Sturm sequences for a spin-1 condensate of 13 atoms

Three boson modes hold 13 atoms with n₊ = n₋, and H = Un₀n₊ + δn₊ + g(a₊†a₋†a₀² + h.c.). Enclose the two lowest levels E₀ and E₁ for
  (a) U = −1, δ = 2, g = 3
  (b) U = 3, δ = −6, g = 1
  (c) U = −1, δ = −3, g = 3
  (d) U = 3, δ = 1, g = 2

Bounds are rounded outwards (lower ones down, upper ones up), and square roots are rounded up. Percentages come from the rounded numbers as printed, and are rounded up.

(a) In the states with n₊ = k, for k = 0 to 6, H is tridiagonal, and the squared element from k to k + 1 is cₖ = g²(k + 1)²(13 − 2k)(12 − 2k). The diagonal is d = (0, −9, −14, −15, −12, −5, 6), and c = (1404, 3960, 5832, 6048, 4500, 1944). With √c ≤ (37.5, 63, 76.4, 77.8, 67.1, 44.1), Gershgorin gives E₀ ≥ −169.2. Gaussian elimination writes H − E as a sum of squares, weighted by the pivots q₀ = d₀ − E and qₖ₊₁ = dₖ₊₁ − E − cₖ/qₖ. By Sylvester's law of inertia, as many are negative as there are levels below E. They are exact fractions, shown rounded:
E | pivots (rounded) | levels below E
−142 | 142.00, 123.11, 95.83, 66.14, 38.56, 20.31, 52.29 | 0
−141 | 141.00, 122.04, 94.55, 64.32, 34.97, 7.32, −118.65 | 1
−85 | 85.00, 59.48, 4.43, −1247.78, 77.85, 22.19, 3.41 | 1
−84 | 84.00, 58.29, 2.06, −2763.69, 74.19, 18.34, −15.98 | 2
So −142 < E₀ < −141 and −85 < E₁ < −84. E₁ − E₀ is 57 to within 1.8%.

(b) The diagonal is d = (0, 27, 42, 45, 36, 15, −18), and c = (156, 440, 648, 672, 500, 216). With √c ≤ (12.5, 21, 25.5, 26, 22.4, 14.7), Gershgorin gives E₀ ≥ −32.7.
E | pivots (rounded) | levels below E
−25.2 | 25.20, 46.01, 57.64, 58.96, 49.80, 30.16, 0.04 | 0
−25.1 | 25.10, 45.88, 57.51, 58.83, 49.68, 30.04, −0.09 | 1
−7.9 | 7.90, 15.15, 20.86, 21.84, 13.13, −15.18, 4.13 | 1
−7.8 | 7.80, 14.80, 20.07, 20.51, 11.04, −22.49, −0.59 | 2
So −25.2 < E₀ < −25.1 and −7.9 < E₁ < −7.8. E₁ − E₀ is 17.3 to within 0.6%.

(c) The diagonal is d = (0, −14, −24, −30, −32, −30, −24), and c = (1404, 3960, 5832, 6048, 4500, 1944). With √c ≤ (37.5, 63, 76.4, 77.8, 67.1, 44.1), Gershgorin gives E₀ ≥ −184.2.
E | pivots (rounded) | levels below E
−158 | 158.00, 135.11, 104.69, 72.29, 42.34, 21.72, 44.50 | 0
−157 | 157.00, 134.06, 103.46, 70.63, 39.37, 12.70, −20.02 | 1
−101 | 101.00, 73.10, 22.83, −184.49, 101.78, 26.79, 4.43 | 1
−100 | 100.00, 71.96, 20.97, −208.12, 97.06, 23.64, −6.24 | 2
So −158 < E₀ < −157 and −101 < E₁ < −100. E₁ − E₀ is 57 to within 1.8%.

(d) The diagonal is d = (0, 34, 56, 66, 64, 50, 24), and c = (624, 1760, 2592, 2688, 2000, 864). With √c ≤ (25, 42, 51, 51.9, 44.8, 29.4), Gershgorin gives E₀ ≥ −37.
E | pivots (rounded) | levels below E
−30.8 | 30.80, 44.54, 47.29, 41.98, 30.78, 15.81, 0.16 | 0
−30.7 | 30.70, 44.37, 47.04, 41.59, 30.08, 14.20, −6.13 | 1
−14.3 | 14.30, 4.66, −307.09, 88.74, 48.01, 22.64, 0.14 | 1
−14.2 | 14.20, 4.26, −343.30, 87.75, 47.57, 22.15, −0.80 | 2
So −30.8 < E₀ < −30.7 and −14.3 < E₁ < −14.2. E₁ − E₀ is 16.5 to within 0.7%.